Stretching zero-point energy of 2,2-dibromo-1,1,1-trifluoroethane

Consider the 7 bonds of 2,2-dibromo-1,1,1-trifluoroethane (SMILES FC(F)(F)C(Br)Br), leaving out all other motion: 1 and 2 are C–Br (1.945 Å, a = 1.6 Å⁻¹); 3 is C–C (1.537 Å, a = 1.79 Å⁻¹); 4 and 5 are C–F (1.339 Å, a = 2.11 Å⁻¹); 6 is C–F (1.331 Å, a = 2.12 Å⁻¹); 7 is C–H (1.095 Å, a = 1.95 Å⁻¹). With Δrᵢ a bond's extension and aᵢ its Morse parameter, let xᵢ = aᵢΔrᵢ ∈ ℝ, pᵢ = −i∂/∂xᵢ and yᵢ = 1 − exp(−xᵢ). Wilson's kinetic matrix and B3LYP/def2-SVP force constants, rounded and without couplings under 0.4%, give symmetric matrices g and f. In cm⁻¹, H = p·gp + y·fy, with

p·gp = 4.14(p₁² + p₂²) + 9p₃² + 10.2(p₄² + p₅²) + 10.3p₆² + 68.9p₇² − 2.8p₁p₂ − 2.9(p₁p₃ + p₂p₃) − 2.6(p₁p₇ + p₂p₇) − 3.6(p₃p₄ + p₃p₅) − 4.1p₃p₆ − 3.1p₃p₇ − 3.8p₄p₅ − 4(p₄p₆ + p₅p₆),
y·fy = 26700(y₁² + y₂²) + 34200y₃² + 36300(y₄² + y₅²) + 37400y₆² + 36500y₇² + 7500y₁y₂ + 3100(y₁y₃ + y₂y₃) + 310(y₁y₄ + y₂y₅) + 480(y₁y₅ + y₂y₄) + 280(y₁y₆ + y₂y₆) + 550(y₁y₇ + y₂y₇) + 5200(y₃y₄ + y₃y₅ + y₃y₆) + 290y₃y₇ + 9500y₄y₅ + 9400(y₄y₆ + y₅y₆).

Bound its lowest eigenvalue E. All claims are about this model, not about experiment.

Bounds, including any figure marked "at least", are rounded outwards (lower ones down, upper ones up); within lower bounds, ε and d·η/2 are rounded up. The percentages below come from the printed numbers.

Uncoupled, each bond would be a Morse oscillator with energy √(gᵢᵢfᵢᵢ) − gᵢᵢ/4, in all 2·331.438 + 552.547 + 2·605.940 + 618.086 + 1568.603 = 4613.992. Since |2gᵢⱼpᵢpⱼ| ≤ ε(gᵢᵢpᵢ² + gⱼⱼpⱼ²) for ε = |gᵢⱼ|/√(gᵢᵢgⱼⱼ), and likewise for f, paying for the cross terms leaves the shares (0.346, 0.346, −0.128, 0.429, 0.429, 0.395, 0.783) of the gᵢᵢ and (0.78, 0.78, 0.67, 0.654, 0.654, 0.661, 0.977) of the fᵢᵢ. With a share that is negative, this way of separating the bonds gives no useful bound.

Completing a square with any vector field F(x) gives p·gp ≥ div F − F·g⁻¹F. Take F = N(y − η) for a matrix N with diagonal d, so that div F = Σdᵢ(1 − yᵢ), and put η = f⁻¹d/2. What remains is a quadratic form, and

E ≥ tr N − d·η/2 whenever f − Nᵀg⁻¹N ⪰ 0.

For N = diag(167.6, 167.6, 244.1, 430.6, 430.6, 426.3, 1450.8) that matrix has the pivots 17400, 17400, 23000, 12600, 11600, 10100, 9.90, and E ≥ 3317.6 − 17.97. The choice N = √(gf) makes the matrix vanish. Its trace is half the sum of the harmonic frequencies 487.5, 713.1, 891.8, 1230.6, 1235.7, 1267.1, 3172.3, which before their rounding is at least 4499.12. It has d = (312.74, 312.74, 523.45, 584.76, 584.76, 595.55, 1585.11) and η = (0.00454, 0.00454, 0.00578, 0.00602, 0.00602, 0.00601, 0.0216), whose unrounded values give d·η/2 ≤ 25.39.

From above, take the product of exp(−bᵢ(1 − mᵢ)xᵢ + bᵢyᵢ), with b = (80.31, 80.31, 61.64, 59.66, 59.66, 60.26, 23.02) and means ⟨y⟩ = m = (0.00484, 0.00484, 0.00615, 0.00626, 0.00626, 0.00626, 0.0216). Its energy is 2295.58 (kinetic) + 2295.25 (variances) + 26.17 (m·fm). Ritz's method multiplies it by polynomials in y. Each distance below is to the best opposite bound, 4473.73 or 4474.28, relative to the anharmonic correction 25.39.

method | bound | distance | time
N diagonal | ≥ 3299.63 | 4630% | 50 ms
N on bonds that meet (31 entries) | ≥ 4448.5 | 102% | 60 ms
N full (49 entries) | ≥ 4473.73 | 2.2% | 30 ms
degree 0 (1 function) | ≤ 4617.0 | 564% | 40 ms
degree 2 (36 functions) | ≤ 4493.9 | 79% | 50 ms
degree 4 (330 functions) | ≤ 4477.3 | 14% | 80 ms
degree 6 (1716 functions) | ≤ 4474.70 | 3.8% | 200 ms
degree 8 (6435 functions) | ≤ 4474.28 | 2.2% | 500 ms

So 4473.73 ≤ E ≤ 4474.28 for 2,2-dibromo-1,1,1-trifluoroethane, and the uncoupled value is too high by at least 130.

Forcing some entries of N to zero, and maximizing its trace again, shows what the 5 kinds of pair with the largest |NᵢⱼNⱼᵢ| are worth; the loss is the fall in the lower bound. Couplings are relative to the geometric mean of the diagonal, and the correlation of the y's is the Ritz state's.

pairs | bonds | in g | in f | correlation | loss
(3,6) | C–C, C–F | −0.213 | 0.073 | −0.144 | 97
(3,4) (3,5) | C–C, C–F | −0.188 | 0.074 | −0.131 | 120
(1,3) (2,3) | C–Br, C–C | −0.238 | 0.051 | −0.151 | 150
(1,2) | C–Br, C–Br | −0.338 | 0.140 | −0.262 | 82
(4,6) (5,6) | C–F, C–F | −0.195 | 0.128 | −0.157 | 97

For other masses, recalculate the full N, and the Ritz value at degree 8 with b and m adapted to the new g. A deuteron on bond 7 makes g₇₇ = 37.12 and 4056.20 ≤ E ≤ 4056.77.

Gaps and ratios use the printed bounds unless stated. Intermediate decimals and uncertified values are each rounded from full precision. The final lower bound is that of the full N, kept to eight decimals.